Consistent marginals for the spin-1 XXZ asymmetric sawtooth chain with single-ion anisotropy

Each cell n ∈ ℤ has spins aₙ and bₙ of length 1 (ħ = 1), and

H = Σₙ [aˣₙbˣₙ + aʸₙbʸₙ + 2 aᶻₙbᶻₙ + 0.75 (bˣₙaˣₙ₊₁ + bʸₙaʸₙ₊₁) + 1.5 bᶻₙaᶻₙ₊₁ + 0.5 (aˣₙaˣₙ₊₁ + aʸₙaʸₙ₊₁) + aᶻₙaᶻₙ₊₁ − 0.5 [(aᶻₙ)² + (bᶻₙ)²]].

Bound the ground-state energy per cell, e, by requiring a cluster's density matrix to look translation invariant.

Gaps and percentages come from the printed, rounded numbers, unless stated otherwise.

On the consecutive sites a₁, b₁, a₂, b₂ (written a₁…b₂), sharing each term equally among its copies gives

K = (1/2) (aˣ₁bˣ₁ + aʸ₁bʸ₁ + aˣ₂bˣ₂ + aʸ₂bʸ₂ + aˣ₁aˣ₂ + aʸ₁aʸ₂) + aᶻ₁bᶻ₁ + aᶻ₂bᶻ₂ + (3/4) (bˣ₁aˣ₂ + bʸ₁aʸ₂) + (3/2) bᶻ₁aᶻ₂ + aᶻ₁aᶻ₂ − (1/4) [(aᶻ₁)² + (aᶻ₂)² + (bᶻ₁)² + (bᶻ₂)²],

whose translates add up to H. The lowest sectors of K begin at −3.93092 for total Sᶻ = 0 (19 states), −3.891 for ±1 (16) and −3.806 for ±2 (10). So e ≥ −3.9310 (bounds are verified and rounded outwards). Averaged over translations, the true state has the same reduced density matrix (marginal) on a₁b₁ and a₂b₂, and minimizing ⟨K⟩ under that condition raises the bound to −3.9028. To see what matters, each row below requires one more operator to have the same mean on all its copies in the cluster. Each was picked for its gain and simplicity, from up to 13 tried at that step.

operator | copies' means in the previous optimal density matrix | e ≥ | part of the full gain so far | lost if only this row is dropped (from unrounded values)
aˣₙbˣₙ + aʸₙbʸₙ | −0.51, −0.64 | −3.9267 | 15% | 0.3%
(bᶻₙ)² | 0.891, 0.930 | −3.9053 | 91% | 0.2%
(aᶻₙ)² | 0.911, 0.903 | −3.9048 | 93% | 6%
aᶻₙbᶻₙ | −0.858, −0.862 | −3.9042 | 95% | 5%
(aₙ·bₙ)² | 2.611, 2.647 | −3.9033 | 98% | 3%

The multipliers of these conditions add terms that cancel between translates. Rounded, they give the certificate

K′ = 0.4 (aˣ₁bˣ₁ + aʸ₁bʸ₁) + 0.6 (aˣ₂bˣ₂ + aʸ₂bʸ₂) + 1.95 aᶻ₁bᶻ₁ + 0.05 aᶻ₂bᶻ₂ + 0.75 (bˣ₁aˣ₂ + bʸ₁aʸ₂) + 1.5 bᶻ₁aᶻ₂ + 0.5 (aˣ₁aˣ₂ + aʸ₁aʸ₂) + aᶻ₁aᶻ₂ + 0.85 (aᶻ₁)² − 1.35 (aᶻ₂)² − 0.5 (bᶻ₂)² − 0.05 (a₁·b₁)² + 0.05 (a₂·b₂)².

The lowest sectors of K′ begin at −3.90465 for total Sᶻ = 0, −3.856 for ±1 and −3.696 for ±2. So e ≥ −3.9047. The last row's −3.9033 uses the multipliers before rounding, and the full −3.9028 uses all the conditions, in separate certificates.

Matrix-product states of bond dimension χ give e ≤ −3.845 (χ = 2), −3.864 (χ = 4) and −3.865 (χ = 8 to 32). The best product state found has −3.500, so the correlation energy is about 0.365. The table's three lower bounds impose no condition, equal means for the terms of H, and equal marginals. The gap from the third to −3.865 is given relative to the correlation energy.

best cluster tried of each length | states | no condition | terms of H | marginals | gap | time
a₁b₁a₂ | 27 | −3.957 | −3.941 | −3.941 | 21% | 0.4 s
a₁…b₂ | 81 | −3.9310 | −3.9042 | −3.9028 | 10% | 0.09 s
a₁…a₃ | 243 | −3.919 | −3.885 | −3.883 | 4.9% | 0.2 s
a₁…b₃ | 729 | −3.916 | −3.880 | −3.879 | 3.8% | 0.9 s

Hence −3.879 ≤ e ≤ −3.865. The lower bound comes from the marginals on a₁…b₃, by a separate certificate that is not printed. On a₁…b₃, operators outside H close 7% of the gap left at −3.880.

uncertified mean (a selection) | optimum on 4 spins | on 6 | trial state
aˣₙbˣₙ + aʸₙbʸₙ | −0.568 | −0.572 | −0.533
aᶻₙbᶻₙ | −0.864 | −0.872 | −0.884
bˣₙaˣₙ₊₁ + bʸₙaʸₙ₊₁ | −0.392 | −0.350 | −0.326
bᶻₙaᶻₙ₊₁ | −0.807 | −0.800 | −0.821
aˣₙaˣₙ₊₁ + aʸₙaʸₙ₊₁ | 0.069 | 0.092 | 0.078
aᶻₙaᶻₙ₊₁ | 0.764 | 0.759 | 0.785
(aᶻₙ)² | 0.906 | 0.908 | 0.915
(bᶻₙ)² | 0.897 | 0.903 | 0.912

The optimum has entropy 0.99 bits on a₁…b₂ but 1.37 on a₁b₁, a drop that no translation-invariant state can have. On a₁…b₃ the drop is 1.3 bits.

With coefficient g on O = (aᶻₙ)² + (bᶻₙ)², equal marginals within a₁…b₃ and freshly optimized trial states with χ ≤ 16 give:

g | e ≥ | e ≤ | product state | gap | ⟨O⟩ at the optimum | in the trial state
−0.25 | −3.433 | −3.415 | −3.000 | 4.3% | 1.756 | 1.776
−0.5 | −3.879 | −3.865 | −3.500 | 3.8% | 1.811 | 1.828
−0.75 | −4.3366 | −4.3274 | −4.0000 | 2.8% | 1.851 | 1.862
−1 | −4.8031 | −4.7963 | −4.5000 | 2.3% | 1.879 | 1.887
−1.5 | −5.7530 | −5.7490 | −5.5000 | 1.6% | 1.917 | 1.921